The anatomy of a DQG certificate for sextet CrB, (9e, 10o)

The bond length is set to 1.93 Å. H is the Coulomb Hamiltonian of 9 electrons in the 10 natural orbitals of a ⁶B₂ CASSCF/cc-pVDZ solution, with 10 inner orbitals (6 a₁, 2 b₁, 2 b₂) kept full. This finite model is defined by its integrals in double precision, and its lower bounds say nothing about the continuum.

Orbitals (C2v labels; main atomic weights):
1 (a₁): σ; B 2s 84%
2 (b₂): π; Cr 3d 54%, B 2p 45%
3 (a₁): mixed; Cr 4s 46%, Cr 3d 33%
4 (a₂): Cr 3dδ
5 (a₁): on Cr; Cr 3d 76%, Cr 4s 19%
6 (a₁): σ; Cr 3d 60%, B 2p 30%
7 (b₁): π; Cr 3d 84%, B 2p 16%
8 (b₂): π*; B 2p 52%, Cr 3d 46%
9 (a₁): σ*; B 2p 48%, Cr 4s 24%
10 (b₁): π*; B 2p 80%, Cr 3d 15%

The determinant Φ with occupations |2211111000⟩ and unpaired spins up lies at −1067.7421 hartree. E is H's lowest sextet eigenvalue, in millihartree (mEh) from there, and −E will be called the correlation energy. Which spin and symmetry blocks of the D, Q and G conditions carry the lower bound, and which squares hold its slack?

Energy bounds are rounded outwards (lower ones down, upper ones up). The gaps and percentages that follow come from the printed numbers, except the channels' shares in Φ and Ψ, which are rounded to add up to 100%.

⟨H⟩ is linear in the one- and two-electron density matrices (the moments), so its minimum under conditions that every state obeys is a lower bound, here certified in interval arithmetic. The minimizing moments are called the optimum. With annihilators a, occupations n = a†a and their total N, ⟨B†B⟩ ≥ 0 for any linear combination B of monomials aa (D), a†a† (Q) or a†a (G). For aaa (T1) or a†aa (T2), the three-electron terms cancel in ⟨B†B + BB†⟩ ≥ 0. T2′ is ⟨B†B + CC†⟩ ≥ 0, where C is of type a†aa and B adds single annihilators to it. The moments are averaged over the sextet (Φ's and Ψ's below, too), and obey the sum rules ⟨S²⟩ = 35/4 and ⟨X(N − 9)⟩ = 0 for X = 1 or a†a. So the 9 electrons form 8 singlet and 28 triplet pairs, and the 11 holes 27/2 and 83/2. The singlet operators are P(p,q) = (a_p↑a_q↓ + a_q↑a_p↓)/√2, P(p,p) = a_p↑a_p↓ and C(p,q) = (a†_p↑a_q↑ + a†_p↓a_q↓)/√2, and the triplets are represented by R(p,q) = a_p↑a_q↑ and M(p,q) = a†_p↑a_q↓. Each condition thus splits into a singlet and a triplet channel, which are matrices with a row for each operator.

Full CI (1,230 ⁶B₂ functions) gives a state Ψ with the leading weights |2211111000⟩ 0.709, |2111111100⟩ 0.095, |2011111200⟩ 0.069, |2111101110⟩ 0.020, |2111110101⟩ 0.019, |1211111010⟩ 0.010 and occupations 1.931, 1.666, 1.001, 0.999, 0.999, 0.966, 0.957, 0.334, 0.076, 0.071. Another sextet lies only about 10 mEh higher, so an optimum may resemble a mixture of states more than Ψ. Ψ proves E ≤ −178.2 and is numerically exact, so a lower bound's gap to that is its own slack. DQG gives E ≥ −263.9 in 0.7 s, a gap of 85.7 mEh, or 48% of the correlation energy.

The multipliers found write H − L = Σ w B†B, with L the bound and w ≥ 0 in mEh, up to the sum rules and the spin average. So in Φ the squares add up to −L = 263.9 mEh. These are the largest, with the leading terms of each normalized B (all such details are uncertified).
block | terms of B that annihilate Φ | its other terms | w | ⟨B†B⟩ in Φ | product
G singlet A₁ | 0.39 C(2,8) − 0.38 C(6,9) + 0.36 C(7,10) + … | 0.29 C(1,1) − 0.29 C(4,4) + 0.25 C(8,2) − 0.21 C(9,6) + 0.20 C(10,7) + … | 1447 | 0.11 | 159
Q singlet A₁ | 0.89 P†(1,1) + 0.17 P†(2,8) − 0.16 P†(1,9) + … | 0.17 P†(10,10) + 0.17 P†(7,10) − 0.14 P†(6,9) + 0.11 P†(9,9) + 0.10 P†(8,8) + … | 227 | 0.075 | 17.0
D singlet A₁ | 0.56 P(10,10) + 0.44 P(8,8) + 0.38 P(9,9) + … | 0.22 P(2,2) + 0.18 P(1,1) + 0.07 P(1,3) − 0.05 P(1,6) + 0.04 P(1,5) | 135 | 0.082 | 11.1
D singlet A₁ | 0.71 P(8,8) − 0.37 P(10,10) − 0.34 P(9,9) + … | 0.35 P(2,2) + … | 63.2 | 0.13 | 8.22
That is 74% of the sum.

In Ψ they add up to the gap, and the bound would be exact if every B annihilated Ψ. These are the largest there.
block | terms of B that annihilate Φ | its other terms | w | ⟨B†B⟩ in Ψ | product
G singlet A₁ | 0.39 C(2,8) − 0.38 C(6,9) + 0.36 C(7,10) + … | 0.29 C(1,1) − 0.29 C(4,4) + 0.25 C(8,2) − 0.21 C(9,6) + 0.20 C(10,7) + … | 1447 | 0.014 | 20.3
G singlet B₂ | 0.65 C(1,2) + 0.49 C(1,8) − 0.30 C(6,8) + … | 0.11 C(5,2) − 0.11 C(6,2) + 0.10 C(8,1) − 0.09 C(8,6) − 0.07 C(9,2) + … | 149 | 0.038 | 5.66
G triplet A₁ | 0.53 M(1,9) − 0.40 M(9,9) − 0.34 M(8,8) + … | 0.11 M(10,7) − 0.09 M(3,3) + 0.09 M(7,7) − 0.08 M(5,5) − 0.08 M(9,6) + … | 145 | 0.037 | 5.37
Q singlet A₁ | 0.89 P†(1,1) + 0.17 P†(2,8) − 0.16 P†(1,9) + … | 0.17 P†(10,10) + 0.17 P†(7,10) − 0.14 P†(6,9) + 0.11 P†(9,9) + 0.10 P†(8,8) + … | 227 | 0.019 | 4.31
That is 42% of the sum.

Each channel's share of those two sums, over all its squares before rounding, and the bound without it:
channel | rows | in Φ | in Ψ | E ≥ without it | factor on the gap
D singlet | 55 | 15% | 13% | −294.9 | ×1.36
D triplet | 45 | < 1% | 5% | −266.6 | ×1.03
Q singlet | 55 | 7% | 10% | −277.1 | ×1.15
Q triplet | 45 | < 1% | < 1% | −263.9 | ×1.00
G singlet | 100 | 76% | 59% | −3834 | ×42.7
G triplet | 100 | 2% | 13% | −286.9 | ×1.27

Without the G singlet, the optimum violates G, for example on orbitals 2, 7 [π] and 8, 10 [π*]. Take B₁ = a†₂↑a₈↑ and B₂ = a†₇↓a₁₀↓.
rounded mean of | Ψ | optimum
B₁†B₁ = (1−n₂↑)n₈↑ = n₈↑ − n₂↑n₈↑ | 0.123 | 0.105
B₂†B₂ = (1−n₇↓)n₁₀↓ = n₁₀↓ − n₇↓n₁₀↓ | 0.028 | −0.024
B₁†B₂ = a†₈↑a₂↑a†₇↓a₁₀↓ = −a†₇↓a†₈↑a₁₀↓a₂↑ | 0.014 | −0.293
The last column's −0.024 for B₂ is already impossible, and the cross term makes it worse. For B = B₁ + B₂, ⟨B†B⟩ = 0.105 − 0.024 − 2×0.293 = −0.505, against 0.179 in Ψ.

Without the D singlet, the optimum violates D, for example on orbitals 2 [π] and 8 [π*]. Take B₁ = a₂↓a₂↑ and B₂ = a₈↓a₈↑.
rounded mean of | Ψ | optimum
B₁†B₁ = n₂↑n₂↓ | 0.749 | 0.289
B₂†B₂ = n₈↑n₈↓ | 0.083 | 0.035
B₁†B₂ = a†₂↑a†₂↓a₈↓a₈↑ | −0.241 | −0.230
In the last column the cross term's size exceeds the Cauchy–Schwarz limit √(0.289×0.035) = 0.101. For B = B₁ + B₂, ⟨B†B⟩ = 0.289 + 0.035 − 2×0.230 = −0.136, against 0.350 in Ψ.

Without the G triplet, the optimum violates G, for example on orbital 1 [σ]. For B = a†₁↑a₁↓, B†B = (1−n₁↑)n₁↓ = n₁↓ − n₁↑n₁↓ has the mean 0.016 in Ψ, but −0.132 in that optimum.

Without the Q singlet, the optimum violates Q, for example on orbitals 2 [π] and 6 [σ]. Take B₁ = a†₂↑a†₂↓ and B₂ = a†₆↑a†₆↓.
rounded mean of | Ψ | optimum
B₁†B₁ = (1−n₂↑)(1−n₂↓) = 1 − n₂↑ − n₂↓ + n₂↑n₂↓ | 0.083 | 0.030
B₂†B₂ = (1−n₆↑)(1−n₆↓) = 1 − n₆↑ − n₆↓ + n₆↑n₆↓ | 0.048 | −0.003
B₁†B₂ = a₂↓a₂↑a†₆↑a†₆↓ = a†₆↑a†₆↓a₂↓a₂↑ | 0.001 | −0.037
The last column's −0.003 for B₂ is already impossible, and the cross term makes it worse. For B = B₁ + B₂, ⟨B†B⟩ = 0.030 − 0.003 − 2×0.037 = −0.047, against 0.133 in Ψ.

Without the D triplet, the optimum violates D, for example on orbitals 7 [π] and 10 [π*]. For B = a₁₀↑a₇↑, B†B = n₇↑n₁₀↑ has the mean 0.007 in Ψ, but −0.020 in that optimum.

Dropping a single symmetry block of G gives these lower bounds, and factors on the gap.
symmetry | rows | singlet | triplet
A₁ | 34 | −3807 (×42.3) | −286.2 (×1.26)
A₂ | 18 | −286.6 (×1.26) | −263.9 (×1.00)
B₁ | 24 | −299.8 (×1.42) | −263.9 (×1.00)
B₂ | 24 | −301.0 (×1.43) | −263.9 (×1.00)

Adding three-index channels to DQG, one at a time:
added | rows | E ≥ | gap closed | seconds
T1 doublet | 330 | −237.3 | 31% | 1.5
T1 quartet | 120 | −262.2 | 2.0% | 0.8
T2′ doublet | 1010 | −203.5 | 70% | 10
T2′ quartet | 450 | −254.6 | 11% | 2.1
all four | 1910 | −201.7 | 73% | 13